Exact dimer ground states of a spin-½ chain with two dimers per cell

Each cell n ∈ ℤ has spins aₙ, bₙ, cₙ and dₙ of length ½ (ħ = 1), in that order. With Tₙ = aₙ + bₙ and Uₙ = cₙ + dₙ,

H = D + λV, D = Σₙ [0.5 Tₙ² + Uₙ²], V = Σₙ [aₙ·Uₙ + bₙ·Uₙ + aₙ₊₁·Uₙ].

Singlets on these dimers have energy 0. Bracket the range −λ₋ ≤ λ ≤ λ₊ in which no state is lower.

Bounds are rounded outwards (lower ones down, upper ones up). Percentages come from the printed bounds.

If C is a spin, or a sum of spins, outside a dimer of total spin T, and has length at most ℓ, then −r T²/2 ≤ C·T ≤ ℓ T²/2, with r = 1 for ℓ = ½ and ℓ + 1 otherwise, the triplet being the worst case. H ≥ 0 as long as each dimer's term in D pays for its terms in λV.

For λ > 0, the terms of V, grouped by dimer, obey (aₙ + bₙ + aₙ₊₁)·Uₙ ≥ −(5/2) Uₙ²/2, so λ₊ ≥ 4/5. H is also the sum of the translates of

0.5 T₁² + U₁² + λ[a₁·U₁ + b₁·U₁ + a₂·U₁],

which on a₁…a₂ first turns negative at |λ| = 1.2000 for total spin ½ and 3.0000 for 3/2 (and no sooner for any other), so λ₊ ≥ 1.2.

Any state with ⟨λV⟩ < 0 wins once |λ| > ⟨D⟩/|⟨V⟩|. Trial states that gained little or nothing are left out. As a product state that repeats every cell, couple b₁ with c₁ to a singlet, so that ⟨b₁·c₁⟩ = −3/4; likewise d₁ with a₂. Per cell this has ⟨D⟩ = 9/4 and ⟨V⟩ = −3/2, so λ₊ ≤ 3/2. The best state of a finite run, with singlets elsewhere, gives λ₊ ≤ 1.2959 on a₁…b₂ (total spin 0). Matrix-product states of bond dimension χ give λ₊ ≤ 2.9019/2.2465 ≤ 1.2918 (χ = 8) and 2.9059/2.2519 ≤ 1.2905 (χ = 16). Sharing each term among its copies in a cluster, equally or optimally, gives these lower bounds on λ₊:

best cluster tried of each length | equal shares | optimized | short of 1.2905 by | time
a₁…a₂ | 1.1999 | 1.2 | 7.0% | 0.01 s
d₁…a₃ | 1.1999 | 1.1999 | 7.0% | 0.01 s
c₁…a₃ | 0.934 | 1.230 | 4.7% | 0.02 s
b₁…a₃ | 1.126 | 1.230 | 4.7% | 0.03 s
a₁…a₃ | 1.1999 | 1.260 | 2.4% | 0.07 s
d₁…a₄ | 1.1999 | 1.260 | 2.4% | 0.1 s
c₁…a₄ | 1.039 | 1.265 | 2.0% | 0.8 s
b₁…a₄ | 1.175 | 1.265 | 2.0% | 4 s

So 1.265 ≤ λ₊ ≤ 1.2905. The lower bound comes from the row c₁…a₄, and the upper from the state with χ = 16, by separate certificates that are not printed.

For λ < 0, the terms of −V, grouped by dimer, obey −(aₙ + bₙ + aₙ₊₁)·Uₙ ≥ −(3/2) Uₙ²/2, so λ₋ ≥ 4/3. H is also the sum of the translates of

0.5 T₁² + U₁² + λ[a₁·U₁ + b₁·U₁ + a₂·U₁],

which on a₁…a₂ first turns negative at |λ| = 4.0000 for total spin 3/2 and 2.0000 for 5/2 (and no sooner for any other), so λ₋ ≥ 2.

As a product state that repeats every cell, point a₁, b₁, c₁, d₁ up. Per cell this has ⟨D⟩ = 3 and ⟨V⟩ = 3/2, so λ₋ ≤ 2. So λ₋ = 2 exactly.